Dicke model of 50 + 10 qubits

Qubits with Pauli matrices X, Y, Z form groups of N = 50 and 10, and Σₛ sums over group s. They couple to an untruncated mode through q = a + a† and yₛ = ΣₛXᵢ/√Nₛ. In units of a's quantum,
H = a†a + Σ₁Zᵢ + 2Σ₂Zᵢ + 0.6qy₁ + 0.3qy₂.
Enclose the ground energy E over all spin sectors, and ⟨q²⟩.

Bounds and percentage ranges are rounded outwards (lower ends down, upper ends up), and product states' energies are rounded up. Gaps and percentage errors come from the printed numbers.

With |A|² = A†A, a†a = |a − a†|²/4 + q²/4 − 1/2, so the commuting coordinates x = (q, y₁, y₂) have the potential xᵀKx/4, with K = [1, 1.2, 0.6; 1.2, 0, 0; 0.6, 0, 0]. The qubits' splittings are Δ = 2, 4. If each group were an oscillator (Holstein–Primakoff), the squared frequencies would be the eigenvalues of diag(1, 2, 4)(K + diag(0, 2, 4)), so z³ − 21z² + 79.68z − 12.16 = 0 and z ≈ 0.159, 4.74, 16.1. The unrounded roots estimate E as (Σ√z − 7)/2 − 70 ≈ −70.2054. A product state with ⟨X⟩ = 0, 0, and each mode in its best Gaussian state, gives E ≤ −70.0000. Ritz's method on 5456 permutation-symmetric states about it gives E ≤ −70.2027, a gain of C ≈ 0.203.

From below, subtract |A|²/4 for one operator A on each mode and each qubit, as if the ground state were a Gaussian in x.
For a: A = (a − a†) + 0.712q + 0.465y₁ + 0.13y₂. Its commutator leaves (0.712 − 1)/2 = −0.144.
For a qubit of group 1: A = −icY + 1.42(X − y₁/√50) + (0.652q + 1.341y₁ − 0.014y₂)/√50. Its own X has the weight 1.42 + (1.341 − 1.42)/50 = 1.41842, so c = 2/1.41842 ≈ 1.41002 makes the commutator supply Z. In the sum over the group, Σ(X − y/√N)² = N − y² and its cross terms cancel, so the group costs 50(c² + 1.42²)/4 ≤ 50.057.
For a qubit of group 2: A = −icY + 2.003(X − y₂/√10) + (0.259q − 0.021y₁ + 1.998y₂)/√10. Its own X has the weight 2.003 + (1.998 − 2.003)/10 = 2.0025, so c = 4/2.0025 ≈ 1.9975, and the cost is 10(c² + 2.003²)/4 ≤ 20.0051.
Let W's rows be the linear forms in x that end each A. What is left of K is
K + diag(0, 1.42², 2.003²) − WᵀW = [0.000871, 0.000027, −0.000914; 0.000027, 0.001453, 0.000282; −0.000914, 0.000282, 0.002909].
That is positive semidefinite, with the nonzero pivots 8.7e-4, 0.0015, 0.0019, so E ≥ −0.144 − 50.057 − 20.0051 = −70.2061.

With more digits, and with parts of W left out:
restriction | lower bound | gap/C | time
no x in the mode's A (adiabatic) | −70.501 | 1.5 | 10 ms
W diagonal | −71.609 | 6.9 | 10 ms
no q in the qubits' A | −70.610 | 2.0 | 10 ms
no y in the mode's A | −70.281 | 0.39 | 10 ms
no restriction | −70.2041 | 0.0069 | 10 ms
The oscillator estimate is too low by 0.64% to 1.4% of C.

Re-optimized squares give H + 0.01q² ≥ −70.1838 and H − 0.01q² ≥ −70.2266. Subtracting E ≤ −70.2027 and dividing shows 1.89 ≤ ⟨q²⟩ ≤ 2.39 in the ground state, where a's vacuum has 1.

With one thing changed, and C taken afresh in each row:
change | product state's ⟨X⟩ | its energy | oscillator estimate | E | gap/C
mode–qubit couplings × 0.25 | 0, 0 | −70.0000000 | −70.0087609 | [−70.0087611, −70.0087594] | 1.9e-4
× 0.5 | 0, 0 | −70.000000 | −70.036873 | [−70.036857, −70.036843] | 3.8e-4
× 0.75 | 0, 0 | −70.00000 | −70.09198 | [−70.09184, −70.09173] | 0.0012
× 1.5 | 0.851, 0.672 | −81.671 | unstable | [−81.988, −81.743] | 3.4
× 2 | 0.958, 0.881 | −119.850 | unstable | [−120.085, −119.874] | 8.8
each N × 4 | 0, 0 | −280.00000 | −280.20541 | [−280.20508, −280.20470] | 0.0019
each N × 20 | 0, 0 | −1400.000000 | −1400.205407 | [−1400.205353, −1400.205265] | 4.3e-4